The mixture A₂₀B₂ in a one-dimensional trap, with Gaussian forces

20 bosons A of mass 1 and two bosons B of mass 6 move in ℝ, each with p²/2m + ½mx² (ħ = ω = 1). A pair at distance r has V = 0.2 exp(−r²/4) for AA, V = −0.2 exp(−r²/4) for AB and V = 0.2 exp(−r²/4) for BB. E is the ground-state energy.

Bounds, including those on the pairs' levels, are rounded outwards (lower ones down, upper ones up). The gap and percentages come from the printed numbers.

The total mass is 20 + 12 = 32. Post's identity makes H − 1/2 a sum of pair terms ½wp² + ½kr² + V, with k = mm′/32 and w = (m + m′)²/(32mm′). Bazley's projection certifies their levels.
pair | number | k | w | √(wk) | first order | level ≥
AA | 190 | 1/32 | 1/8 | 0.06250 | 0.0313 + 0.1633 | 0.1708
AB | 40 | 3/16 | 49/192 | 0.2188 | 0.1094 − 0.1760 | −0.0683
BB | 1 | 9/8 | 1/8 | 0.3750 | 0.1875 + 0.1922 | 0.3795
So E ≥ 0.5 + 190 × 0.1708 − 40 × 0.0683 + 0.3795 = 30.5995.

The internal kinetic energy of A₂₀ and B₂ can be reshared, since any normalized mix of pᵢ − P/N, pⱼ − P′/N′ and two species' relative momentum is conjugate to r, with P and P′ their total momenta. A share s from N bosons of total mass M gives like pairs w = 4s/M, and n unlike pairs √w = Σ√(s(N − 1)²/Mn) + √((M + M′)²/32MM′n). A gives 0.42 (was 5/8) to AA and 0.58 (was 3/8) to AB; B gives 0.71 (was 5/8) to AB and 0.29 (was 3/8) to BB (0.34 s to optimize).
pair | w, rounded down | √(wk) | first order | level ≥
AA | 0.42 × 1/5 ≥ 0.084000 | 0.05123 | 0.0256 + 0.1684 | 0.1668
AB | [√(0.58 × 361/800) + √(0.71 × 1/480) + √(1/300)]² ≥ 0.36940 | 0.2632 | 0.1316 − 0.1721 | −0.0423
BB | 0.29 × 1/3 ≥ 0.096666 | 0.3298 | 0.1649 + 0.1931 | 0.3578
Now E ≥ 0.5 + 190 × 0.1668 − 40 × 0.0423 + 0.3578 = 30.8578.

From above take exp(−½Σar²), with a = 0.0074 for AA, 0.21 for AB and 1.1 for BB. A pair has ⟨r²⟩ = (1/2)R and ⟨exp(−r²/4)⟩ = (1 + R/4)^(−1/2), where R is its resistance in a network of conductances a. Modes within A have stiffness 20 × 0.0074 + 2 × 0.21 = 0.568 and within B have stiffness 20 × 0.21 + 2 × 1.1 = 6.4. Energies are rounded up.
pair | R | (1/4)a(1/m + 1/m′) | (1/4)kR | ⟨V⟩ | all such pairs
AA | 2/0.568 ≈ 3.521 | 0.00370 | 0.02751 | 0.14586 | 33.64330
AB | (19/20)/0.568 + (1/2)/6.4 + 1/8.400 ≈ 1.8697 | 0.06125 | 0.08765 | −0.16510 | −0.64800
BB | 2/6.4 ≈ 0.3125 | 0.09167 | 0.08790 | 0.19262 | 0.37219
With the centre of mass, E ≤ 33.8675.

So 30.8578 ≤ E ≤ 33.8675. The gap 3.0097 is 8.7% of the trial state's Σ|⟨V⟩| = 34.5, and resharing closed 8% of Post's. Gaussians of the unrounded widths overshoot the reshared levels by totals of 2.3814 for AA, 0.5697 for AB and 0.0001 for BB, leaving 0.0585 for the trial state's extra kinetic energy and rounding. Repulsion wins, as E is above the free 11.

Changing only AB gives:
V for AB | A's share to AB | Post | reshared | upper
0.2 exp(−r²/4) | 0.46 | 44.659 | 44.687 | 46.881
−0.1 exp(−r²/4) | 0.56 | 34.167 | 34.364 | 37.161
−0.4 exp(−r²/4) | 0.62 | 23.391 | 23.820 | 27.198